The saturation field of the spin-1 Heisenberg J₁–J₂ chain with three-site exchange

Each site n ∈ ℤ has a spin Sₙ of length 1 (ħ = 1), and

H = H₀ − h Sᶻ_total, with H₀ = Σₙ [Sₙ·Sₙ₊₁ + 0.5 Sₙ·Sₙ₊₂ − 0.25 {Sₙ·Sₙ₊₁, Sₙ₊₁·Sₙ₊₂}],

where braces are an anticommutator. Bracket h_sat, the least h at which the polarized state is a ground state.

Bounds and percentage ranges are rounded outwards (lower ends down, upper ends up), sometimes with a tiny safety margin. Excesses come from the printed numbers.

The polarized state has ⟨H₀⟩ = 1 + 0.5 × 1 − 0.25 × 2 = 1 per site. A magnon (one spin lowered by a step) of momentum k costs h + T(k), with T(k) = −1.5 + cos k + 0.5 cos 2k.

With u = cos k, h + T = h + u² + u − 2. This is h at k = 0 and h − 2 at k = π. Over all k, the largest root in h occurs at cos k = −1/2. Below it a magnon lowers the energy, so h_sat ≥ h₁ = 2.25, where h + T = (u + 0.5)².

N magnons that change H₀ by E prove h_sat ≥ −E/N. A site named twice is lowered twice. On Bloch sums of the magnon pairs S₁S₁, S₁S₂, S₁S₃ and S₁S₅ with momentum 0, H₀ changes by [[−4, 2, 0, 0], [2, −3, 1.5, 0], [0, 1.5, −3, 0.5], [0, 0, 0.5, −3]], with lowest level at most −5.9020, so h_sat ≥ 2.9510, above h₁. Each row below limits the span from the first magnon to the last, in sites, which cramps the larger N.

N | greatest span | states | momentum | mean span | h_sat ≥ | above h₁?
2 | 48 | 49 | 0 | 0.7 | 2.9520 | yes
3 | 24 | 324 | π | 2.2 | 2.9256 | yes
4 | 12 | 430 | 0 | 3.6 | 3.0023 | yes
5 | 8 | 378 | π | 4.9 | 3.0136 | yes
6 | 6 | 216 | 0 | 5.2 | 2.9595 | yes

The five magnons favour S₁S₁S₃S₅S₅ (4.2%), S₁S₁S₃S₄S₅ (3.3%) and S₁S₂S₃S₅S₅ (3.3%), with the rest spread over other configurations. A matrix-product state of bond dimension 16 has ⟨H₀⟩ ≤ −1.33982 and ⟨Sᶻ⟩ ≥ 0.25039 per site, which gives h_sat ≥ (1 + 1.33982)/(1 − 0.25039) ≥ 3.1213.

From above, H is the sum of the translates of

K = (1/2) (S₁·S₂ + S₂·S₃ + S₁·S₃) − (1/4) {S₁·S₂, S₂·S₃} − h[(1/3) (Sᶻ₁ + Sᶻ₂ + Sᶻ₃)],

whose polarized state lies below all its states with 1, 2, 3 and 4 magnons beyond h ≈ 2.250, 4.50000, 3.000 and 2.250 respectively (no larger number needs more than the highest of these), so h_sat ≤ 4.50001. Longer runs of sites, and added terms that cancel between translates, give these upper bounds:

cluster | equal shares | best terms added | excess over 3.1213 | time
S₁S₂S₃ | 4.50001 | 3.281 | 5.1% | 0.1 s
S₁…S₄ | 4.005 | 3.171 | 1.6% | 0.1 s
S₁…S₅ | 3.756 | 3.162 | 1.3% | 0.5 s

So 3.1213 ≤ h_sat ≤ 3.162, which exceeds h₁ by 38.7 to 40.6%. The lower bound comes from the matrix-product state, and the upper from the row S₁…S₅, by separate certificates that are not printed.